The spinless Salpeter equation for a particle of mass 2 in a sum of two powers

In the continuum in three dimensions (ħ = c = 1), H = √(p² + 4) + V(r), with V = r + 4√r. Bound the lowest level E for ℓ = 0, 1 and 3. Gaps are relative to the kinetic energy, without the rest mass.

Bounds are rounded outwards (lower ones down, upper ones up). Gaps and other percentages come from the printed numbers.

Two local substitutes for the root give lower bounds. One is Herbst's inequality, which in the sector ℓ is |p| ≥ C/r with C = 2Γ(ℓ/2 + 1)²/Γ(ℓ/2 + ½)². It's applied after √(p² + 4) ≥ s|p| + 2√(1 − s²) for any s in [0, 1]. The other uses that the square root is operator monotone: for any φ(r), 4 + p² ≥ M = 4 + φ′ + (2ℓ + 2)φ/r − φ², so H ≥ V + √M if M ≥ 0. From above, the root lies below each tangent (4 + p² + μ²)/(2μ), which gives a Schrödinger operator, and Ritz's method can take it exactly in momentum space. All bounds are proved in interval arithmetic. Brackets show the gap to the best bound on the other side.

For ℓ = 0, where the kinetic energy is about 1.23 (uncertified):
- With C = 2/π and s = 0.72, V + 0.72C/r ≥ 4.015, with its minimum at r ≈ 0.32, and the mass adds about 1.388, so E ≥ 5.40 (91%).
- φ = 11.2r e^(−2r) gives M = 4 + 33.6e^(−2r) − 22.4r e^(−2r) − 125.44r²e^(−4r) and E ≥ 6.13 (32%), tightest at r ≈ 0 and 0.57.
- φ = 4r e^(−2r) + 2r/(0.2 + r) gives M = 4 + 6/(0.2 + r) − 2r/(0.2 + r)² − 4r²/(0.2 + r)² + 12e^(−2r) − 8r e^(−2r) − 16r²e^(−2r)/(0.2 + r) − 16r²e^(−4r) and E ≥ 6.29 (19%), tightest at r ≈ 0.50.
- The best φ solves a Klein–Gordon problem: a validated node count shows 4 + p² ≥ max(6.475 − V, 0)², so E ≥ 6.475 (3.8%).
- The nonrelativistic tangent μ = 2 adds 2 to the level of p²/4 + V, at most 4.9091, so E ≤ 6.910 (35%).
- The tangent μ = 3.2 adds 2.225 to the level of p²/6.4 + V, at most 4.4151, so E ≤ 6.641 (13%).
- The radial function e^(−2.9r) has ⟨V⟩ ≈ 3.2771 and ⟨p²⟩ = 8.41, so Jensen's inequality would put its kinetic term below 3.5228. Its momentum density, ∝ p²/(p² + 8.41)⁴, gives about 3.2835, so E ≤ 6.561 (7.0%).
- Polynomials of 4, 6 and 8 terms times e^(−6r) give E ≤ 6.52276, 6.52177 and 6.52176 (2.9 s).
So 6.475 ≤ E ≤ 6.52176, a gap of 3.8%. The last Ritz step gained under 0.1% of that.

For ℓ = 1, where the kinetic energy is about 1.63 (uncertified):
- With C = π/2 and s = 0.81, V + 0.81C/r ≥ 5.818, with its minimum at r ≈ 0.60, and the mass adds about 1.173, so E ≥ 6.99 (49%).
- φ = 7/(2 + r) gives M = 4 + 28/(r(2 + r)) − 56/(2 + r)² and E ≥ 7.37 (26%), tightest at r ≈ 0.66.
- φ = 35.7/(2 + r) − 17.8/(1 + r) gives M = 4 − 71.2/(r(1 + r)) + 142.8/(r(2 + r)) − 299.04/(1 + r)² + 1270.92/((1 + r)(2 + r)) − 1310.19/(2 + r)² and E ≥ 7.703 (5.3%), tightest at r ≈ 0.79.
- The best φ gives E ≥ 7.762 (1.7%).
- The nonrelativistic tangent μ = 2 adds 2 to the level of p²/4 + V, at most 6.3425, so E ≤ 8.343 (36%).
- The tangent μ = 3.6 adds about 2.3556 to the level of p²/7.2 + V, at most 5.5417, so E ≤ 7.898 (8.3%).
- The radial function r e^(−3.3r) has ⟨V⟩ ≈ 4.1533 and ⟨p²⟩ = 10.89, so Jensen's inequality would put its kinetic term below 3.8588. Its momentum density, ∝ p⁴/(p² + 10.89)⁶, gives about 3.6679, so E ≤ 7.822 (3.7%).
- Polynomials of 4, 6 and 8 terms times r e^(−5r) give E ≤ 7.78992, 7.78989 and 7.78989 (3.3 s).
So 7.762 ≤ E ≤ 7.78989, a gap of 1.7%. The last Ritz step gained under 0.1% of that.

For ℓ = 3, where the kinetic energy is about 2.24 (uncertified):
- With C = 9π/8 and s = 0.87, V + 0.87C/r ≥ 8.074, with its minimum at r ≈ 1.0, and the mass adds about 0.986, so E ≥ 9.06 (24%).
- φ = 9.4r e^(−r) gives M = 4 + 84.6e^(−r) − 9.4r e^(−r) − 88.36r²e^(−2r) and E ≥ 9.39 (9.6%), tightest at r ≈ 1.2.
- φ = 5.6r e^(−r) + 2r/(0.5 + r) gives M = 4 + 18/(0.5 + r) − 2r/(0.5 + r)² − 4r²/(0.5 + r)² + 50.4e^(−r) − 5.6r e^(−r) − 22.4r²e^(−r)/(0.5 + r) − 31.36r²e^(−2r) and E ≥ 9.46 (6.5%), tightest at r ≈ 1.1.
- The best φ gives E ≥ 9.591 (0.65%).
- The nonrelativistic tangent μ = 2 adds 2 to the level of p²/4 + V, at most 8.4742, so E ≤ 10.475 (39%).
- The tangent μ = 4.2 adds about 2.5762 to the level of p²/8.4 + V, at most 7.1202, so E ≤ 9.697 (4.7%).
- The radial function r³ e^(−3.9r) has ⟨V⟩ ≈ 5.3913 and ⟨p²⟩ = 15.21, so Jensen's inequality would put its kinetic term below 4.3830. Its momentum density, ∝ p⁸/(p² + 15.21)¹⁰, gives about 4.2370, so E ≤ 9.629 (1.7%).
- Polynomials of 4, 6 and 8 terms times r³ e^(−6r) give E ≤ 9.60551, 9.60546 and 9.60545 (3.5 s).
So 9.591 ≤ E ≤ 9.60545, a gap of 0.65%. The last Ritz step gained under 0.1% of that.

The step from ℓ = 0 to ℓ = 1 is therefore between 1.240 and 1.315.